A sum of squares for the Majorana–Hubbard model on a graph of six sites and six bonds

The γᵢ are Hermitian, with γᵢγⱼ + γⱼγᵢ = 2δᵢⱼ, and act on 8 states, of both fermion parities. A string is a Hermitian product such as iγ₁γ₂, and squares to 1. Enclose the lowest eigenvalue E₀ of
  H = −iγ₁γ₂ − iγ₂γ₃ − iγ₂γ₄ − iγ₃γ₅ − iγ₄γ₅ − iγ₅γ₆ + 3γ₂γ₃γ₄γ₅

Bounds are rounded outwards (lower ones down, upper ones up). Unless stated otherwise, percentages come from the rounded numbers as printed.

Giving each term its own lowest eigenvalue, E₀ ≥ −9. The aim is to write the energy as a constant plus squares A†A, whose means cannot be negative. Take
  A₁ = 10 − 3iγ₁γ₂ − 2iγ₂γ₃ − 2iγ₂γ₄ + 6γ₂γ₃γ₄γ₅ − 2γ₂γ₅ − 2γ₄γ₆
    A₁†A₁ = 161 − 60iγ₁γ₂ − 40iγ₂γ₃ − 40iγ₂γ₄ + 120γ₂γ₃γ₄γ₅ + 12iγ₁γ₅ + 16iγ₄γ₅ − 32iγ₃γ₅ + 8iγ₂γ₆ + 24γ₂γ₃γ₅γ₆ + 8γ₂γ₄γ₅γ₆
  A₂ = 4 + 2iγ₂γ₃ − 6iγ₄γ₅ − γ₁γ₄ − 2γ₃γ₄ + γ₂γ₅ − 5γ₄γ₆ + 2iγ₂γ₃γ₄γ₆
    A₂†A₂ = 91 − 4iγ₂γ₃ − 48iγ₄γ₅ + 28γ₂γ₃γ₄γ₅ − 20iγ₂γ₄ − 28iγ₃γ₅ − 12iγ₁γ₅ − 60iγ₅γ₆ − 24γ₂γ₃γ₅γ₆ − 2γ₁γ₂γ₄γ₅ − 8iγ₂γ₆ − 10γ₂γ₄γ₅γ₆
Let W = A₁†A₁ + A₂†A₂, and compare it with the energy term by term:
operator | coefficient in W | in 60H
iγ₁γ₂ | −60 | −60
iγ₂γ₃ | −40 − 4 = −44 | −60
iγ₂γ₄ | −40 − 20 = −60 | −60
iγ₃γ₅ | −32 − 28 = −60 | −60
iγ₄γ₅ | 16 − 48 = −32 | −60
iγ₅γ₆ | −60 | −60
γ₂γ₃γ₄γ₅ | 120 + 28 = 148 | 180
iγ₁γ₅ | 12 − 12 = 0 | 0
iγ₂γ₆ | 8 − 8 = 0 | 0
γ₂γ₃γ₅γ₆ | 24 − 24 = 0 | 0
γ₂γ₄γ₅γ₆ | 8 − 10 = −2 | 0
γ₁γ₂γ₄γ₅ | −2 | 0
1 | 161 + 91 = 252 | 0
So 60H = W − 252 − 16iγ₂γ₃ − 28iγ₄γ₅ + 32γ₂γ₃γ₄γ₅ + 2γ₂γ₄γ₅γ₆ + 2γ₁γ₂γ₄γ₅. As ⟨W⟩ ≥ 0 and no string's mean exceeds 1 in size, E₀ ≥ (−252 − 16 − 28 − 32 − 2 − 2)/60 = −83/15 ≥ −5.5334.

For an upper bound, start from the uniform mixture with iγ₂γ₃ = iγ₄γ₅ = 1. With c = cos θ and s = sin θ, U = exp(iθG/2) has U†PU = cP + i·sPG if P anticommutes with G. Apply U in turn for
  G = iγ₁γ₃, c₁ = 24/25, s₁ = 7/25
  G = γ₂γ₃γ₄γ₆, c₂ = 40/41, s₂ = 9/41
Only products of the fixed strings have nonzero means in the starting state, so ⟨iγ₁γ₂⟩ = s₁c₂ = 56/205, ⟨iγ₂γ₃⟩ = c₁ = 24/25, ⟨iγ₂γ₄⟩ = ⟨iγ₃γ₅⟩ = 0, ⟨iγ₄γ₅⟩ = c₂ = 40/41, ⟨iγ₅γ₆⟩ = c₁s₂ = 216/1025, ⟨γ₂γ₃γ₄γ₅⟩ = −c₁c₂ = −192/205. This gives ⟨H⟩ = −56/205 − 24/25 − 40/41 − 216/1025 + 3·(−192/205) = −1072/205 ≤ −5.2292.

Hence −5.5334 ≤ E₀ ≤ −5.2292, a gap of 5.8% of the trial energy's depth below the spectrum's mean (at 0). Numerically (uncertified) E₀ ≈ −5.2732, so the lower bound has 86% of the slack. Of the unrounded lower bound's slack in the ground state, in shares rounded to add up, the squares in turn hold 26%, 24%, and the leftover terms 50%.